Quantum Max Cut on a hexagonal trapezohedron

On 14 qubits, hᵢⱼ = (1 − SWAPᵢⱼ)/2 projects on a singlet. Bound the top eigenvalue λ of Σ hᵢⱼ over the 24 edges 1–2, 1–12, 1–13, 2–3, 2–14, 3–4, 3–13, 4–5, 4–14, 5–6, 5–13, 6–7, 6–14, 7–8, 7–13, 8–9, 8–14, 9–10, 9–13, 10–11, 10–14, 11–12, 11–13, 12–14.

Bounds are rounded outwards (lower ones down, upper ones up). Percentages come from the printed bounds, and the share of λ that the cut achieves is rounded down.

Any state's score bounds λ from below. A maximum cut, {1,3,5,7,9,11,14} | {2,4,6,8,10,12,13}, takes every edge, and scores 24/2 as a product state. Singlets on the matching 1–12, 2–14, 3–13, 4–5, 6–7, 8–9, 10–11 leave 1/4 on the other edges, and score 7 + 17/4 = 11.25.

From above, a star of d edges has Σh ≤ (d+1)/2, so the positive parts of 2⟨h⟩ − 1 form a fractional matching. Its dual, yᵢ + yⱼ ≥ 1 with y = 1 on {2,4,6,8,10,12,13} (0 elsewhere), gives λ ≤ (24 + 7)/2 = 15.5.

Squares of Hermitian operators are nonnegative, and expand by h² = h and {hᵢⱼ, hᵢₖ} = (hᵢⱼ + hᵢₖ − hⱼₖ)/2. Images are under the 24 symmetries generated by (2 12)(3 11)(4 10)(5 9)(6 8) and (1 2 3 4 5 6 7 8 9 10 11 12)(13 14).
  (9 − 5(h₁,₂ + h₁,₁₂) − 3h₁,₁₃)² = 81 − 45(h₁,₂ + h₁,₁₂) − 30h₁,₁₃ − 12.5h₂,₁₂ − 7.5(h₂,₁₃ + h₁₂,₁₃), weight 3, 12 images
  (7 − 2(h₁,₁₃ + h₃,₁₃ + h₅,₁₃ + h₇,₁₃ + h₉,₁₃ + h₁₁,₁₃))² ≤ 49 − 14(h₁,₁₃ + h₃,₁₃ + h₅,₁₃ + h₇,₁₃ + h₉,₁₃ + h₁₁,₁₃) (non-edges dropped), weight 13, 2 images
The weighted sum is ≥ 0, with constant 12×3×81 + 2×13×49 = 4190. Dropping non-edges, each coefficient of −h should reach 272:
  12 edges like 1–2: 2×3×45 = 270, short by 2 each
  12 edges like 1–13: 3×30 + 13×14 = 272
Since h ≤ 1, λ ≤ (4190 + 24)/272 < 15.4927.

Diagonalization certifies 14.7292 ≤ λ ≤ 14.7293. Measured from the lower end, the stars are 5.2% off and these squares 5.2%. At level k of a hierarchy, a semidefinite program finds the best sum of squares of degree-k polynomials in Paulis or swaps:
  Pauli level 1 (9 moments): λ ≤ 24.0001, 63% off
  swap level 1 (168 moments, 0.1 s): λ ≤ 14.8770, 1.0% off
  Pauli level 2 (168 moments, 0.2 s): λ ≤ 14.8098, 0.55% off

Uncertified ⟨h⟩ at swap level 1 (in brackets, the top eigenstate), for one edge of each symmetry class: 0.68 (0.67) on 1–2, 0.56 (0.56) on 1–13.

Total spin 7 scores 0. For each lower total spin S, the top eigenvalue, and its bound from swap level 1 with ⟨hS²⟩ = S(S+1)⟨h⟩ imposed:
  S = 6, irrep [13,1], dimension 14 − 1 = 13: 4; bound 4.001
  S = 5, irrep [12,2], dimension 91 − 14 = 77: 7.590; bound 7.707
  S = 4, irrep [11,3], dimension 364 − 91 = 273: 9.824; bound 10.108
  S = 3, irrep [10,4], dimension 1001 − 364 = 637: 11.706; bound 12.095
  S = 2, irrep [9,5], dimension 2002 − 1001 = 1001: 13.194; bound 13.516
  S = 1, irrep [8,6], dimension 3003 − 2002 = 1001: 14.216; bound 14.432
  S = 0, irrep [7,7], dimension 3432 − 3003 = 429: 14.729; bound 14.877
Only S = 0 has a bound reaching λ.

By the printed squares alone, the cut achieves 12/15.4927 ≥ 77.4% of λ.